Torsional levels of oxalyl chloride

Let φ be the O–C–C–O dihedral angle of oxalyl chloride (SMILES O=C(Cl)C(=O)Cl). In cm⁻¹, on 2π-periodic functions,

H = −(d/dφ)F(d/dφ) + V, F = 0.416 + 0.026 cos φ + 0.028 cos 2φ,
V = 290 + 297 cos φ + 104 cos 2φ + 103 cos 3φ − 6 cos 5φ.

V was fitted to MP2/def2-TZVP energies along a relaxed scan (rms error 4 cm⁻¹), and F to the inverse reduced moment of inertia; the rounded numbers define H. Let E₀ < E₁ < … be the levels whose states are even in φ. Bound the ground level E₀ and the spacings above it, and find what they prove about the shape of oxalyl chloride. All claims are about this model, not about experiment.

Bounds, including derived ones, the tabulated min U and any figure marked "at least", are rounded outwards (lower ones down, upper ones up). Percentages come from the printed numbers.

Between 0° and 180°, V peaks at 0° (788.0) and 110° (203.9). The well at 86° has V = 184.242 and V″ = 659.383, so its harmonic quantum is √(2·0.390361·659.383) = 22.689 and its harmonic ground level 195.587. The well at 180° has V = 0.000 and V″ = 658.000, so its harmonic quantum is √(2·0.418000·658.000) = 23.454 and its harmonic ground level 11.727.

For any S(φ), Barta's inequality with exp S gives E₀ ≥ min U, where U = V − (FS′)′ − FS′². A cosine series S makes U a polynomial in cos φ, whose minimum is checked by Sturm's theorem.

S = −21.2 cos φ gives U ≈ 199.66 + 285.56 cos φ + 190.64 cos 2φ + 105.03 cos 3φ + 3.15 cos 4φ − 6.00 cos 5φ, with the minima 9.93 at 86° and 8.86 at 180°.

S = −20.96 cos φ + 1.66 cos 2φ gives a U with the minima 11.6273 at 95° and 11.5120 at 172°.

S = −13.265475 cos φ + 5.7925315 cos 2φ + 0.9750843 cos 3φ gives a U with the minima 11.561808 at 162° and 11.561807 at 174°.

cosines in S | best min U found | distance to the upper bound 11.561827, relative to the zero-point energy 11.6 | time
1 | 8.8 | 24% | 90 ms
2 | 11.512 | 0.43% | 100 ms
3 | 11.561807 | 0.00017% | 200 ms

Excited levels need another argument. Keep cos mφ for m ≤ M. Within the omitted waves H ≥ 0.384m², and only the first 5 of them couple back, so a finite matrix bounds every level from below. That floor passes E₅ only from m ≈ √(194.4/0.384) = 22.5. The upper ends are Ritz values, and the results after this table use M = 40. Rows that would repeat the one above are left out.

M | E₀ | E₅ | time
8 | [−51, 14] | [64, 257] | 9 ms
16 | [11.542, 11.564] | [133, 195] | 10 ms
24 | [11.561826, 11.561827] | [173, 195] | 20 ms
32 | [11.561826, 11.561827] | [194.443669, 194.443670] | 30 ms

In this table Barta's bound with 3 cosines is passed at M = 24. The lowest harmonic level, 11.727, is too high by at least 0.16.

With E₁ in [56.6453, 56.6454], the spacing E₁ − E₀ is 45.083 to 45.084. The same truncation works in the other sector, where the bounds are subtracted before rounding. Among sin mφ, the lowest level is 22.861 to 22.862 above E₀. E₀ is about 192.3 below the lowest peak, at 110°.

Which levels belong to the well at 86°? A Ritz vector's residual, over the certified distance to the neighbouring levels, bounds the error in any probability (Davis–Kahan), here by 5×10⁻⁷. The weights from 0° to 110°, with its symmetric images, are:

level | energy | weight
E₀ | [11.561826, 11.561827] | ≤ 0.001
E₁ | [56.6453, 56.6454] | ≤ 0.001
E₂ | [98.9063, 98.9064] | ≤ 0.001
E₃ | [137.6976, 137.6977] | ≤ 0.001
E₄ | [171.9808, 171.9809] | ≤ 0.001
E₅ | [194.443669, 194.443670] | [0.942, 0.943]

So E₅ is the first of these levels to lie mostly in that range, and it is below the well's rim, 203.9. That conformer of oxalyl chloride is 182.88 to 182.89 cm⁻¹ above the ground level. Against the well at 180°, the minima alone would say 184.24, and the harmonic levels 183.86.

Gaps and ratios use the printed bounds unless stated. Intermediate decimals and uncertified values are each rounded from full precision, but the harmonic levels and the differences between wells use the printed ones.